Exact dimer ground states of a spin-½ chain with one dimer per cell

Each cell n ∈ ℤ has spins aₙ and bₙ of length ½ (ħ = 1), in that order. With Tₙ = aₙ + bₙ,

H = D + λV, D = Σₙ 0.5 Tₙ², V = Σₙ [aₙ·Tₙ₊₁ − bₙ·Tₙ₊₁].

Singlets on these dimers have energy 0. Bracket the range −λ₋ ≤ λ ≤ λ₊ in which no state is lower.

Bounds are rounded outwards (lower ones down, upper ones up). Percentages come from the printed bounds.

If C is a spin, or a sum of spins, outside a dimer of total spin T, and has length at most ℓ, then −r T²/2 ≤ C·T ≤ ℓ T²/2, with r = 1 for ℓ = ½ and ℓ + 1 otherwise, the triplet being the worst case. H ≥ 0 as long as each dimer's term in D pays for its terms in λV.

For λ > 0, the terms of V, grouped by dimer, obey aₙ₋₁·Tₙ − bₙ₋₁·Tₙ ≥ −(1 + 1/2) Tₙ²/2, so λ₊ ≥ 2/3. H is also the sum of the translates of

0.09 T₂² + 0.41 T₃² + λ[a₂·T₃ − 0.5 b₁·T₂ − 0.5 b₂·T₃],

which on b₁…b₃ first turns negative at |λ| = 0.7957 for total spin ½ and 0.7162 for 3/2 (and no sooner for any other), so λ₊ ≥ 0.716.

Any state with ⟨λV⟩ < 0 wins once |λ| > ⟨D⟩/|⟨V⟩|. Trial states that gained little or nothing are left out. As a product state that repeats every cell, couple a₁ with b₂ to a singlet, so that ⟨a₁·b₂⟩ = −3/4. Per cell this has ⟨D⟩ = 3/4 and ⟨V⟩ = −3/4, so λ₊ ≤ 1. The best state of a finite run, with singlets elsewhere, gives λ₊ ≤ 0.8574 on a₁…b₃ (total spin 1), 0.8271 on a₁…b₄ (1), 0.8149 on a₁…b₅ (1) and 0.8094 on a₁…b₆ (1). Matrix-product states of bond dimension χ give λ₊ ≤ 0.50202/0.63051 ≤ 0.7963 (χ = 8) and 0.46788/0.58931 ≤ 0.794 (χ = 16). Sharing each term among its copies in a cluster, equally or optimally, gives these lower bounds on λ₊:

best cluster tried of each length | equal shares | optimized | short of 0.794 by | time
a₁…b₂ | 0.4999 | 0.707 | 11% | 0.03 s
b₁…b₃ | 0.582 | 0.716 | 9.8% | 0.02 s
a₁…b₃ | 0.571 | 0.753 | 5.2% | 0.03 s
b₁…b₄ | 0.641 | 0.757 | 4.7% | 0.05 s
a₁…b₄ | 0.620 | 0.771 | 2.9% | 0.07 s
b₁…b₅ | 0.676 | 0.772 | 2.8% | 0.1 s
a₁…b₅ | 0.651 | 0.779 | 1.9% | 0.3 s
b₁…b₆ | 0.698 | 0.780 | 1.8% | 1 s
a₁…b₆ | 0.674 | 0.783 | 1.4% | 5 s

So 0.783 ≤ λ₊ ≤ 0.794. The lower bound comes from the row a₁…b₆, and the upper from the state with χ = 16, by separate certificates that are not printed.

For λ < 0, the terms of −V, grouped by dimer, obey bₙ₋₁·Tₙ − aₙ₋₁·Tₙ ≥ −(1 + 1/2) Tₙ²/2, so λ₋ ≥ 2/3.

As a product state that repeats every cell, couple b₁ with a₂ to a singlet, so that ⟨b₁·a₂⟩ = −3/4. Per cell this has ⟨D⟩ = 3/4 and ⟨V⟩ = 3/4, so λ₋ ≤ 1. Finite runs give λ₋ ≤ 0.8574 on a₁…b₃ (total spin 1), 0.8271 on a₁…b₄ (1), 0.8149 on a₁…b₅ (1) and 0.8094 on a₁…b₆ (1). Matrix-product states give λ₋ ≤ 0.49036/0.61532 ≤ 0.797 (χ = 8) and 0.46898/0.59071 ≤ 0.794 (χ = 16). Clusters give these lower bounds on λ₋:

best cluster tried of each length | equal shares | optimized | short of 0.794 by | time
a₁…b₂ | 0.4999 | 0.707 | 11% | 0.03 s
b₁…b₃ | 0.653 | 0.732 | 7.8% | 0.03 s
a₁…b₃ | 0.571 | 0.753 | 5.2% | 0.04 s
b₁…b₄ | 0.707 | 0.758 | 4.5% | 0.05 s
a₁…b₄ | 0.620 | 0.771 | 2.9% | 0.09 s
b₁…b₅ | 0.729 | 0.772 | 2.8% | 0.1 s
a₁…b₅ | 0.651 | 0.779 | 1.9% | 0.5 s
b₁…b₆ | 0.744 | 0.779 | 1.9% | 1 s
a₁…b₆ | 0.674 | 0.783 | 1.4% | 6 s

So 0.783 ≤ λ₋ ≤ 0.794. The lower bound comes from the row a₁…b₆, and the upper from the state with χ = 16, by separate certificates that are not printed.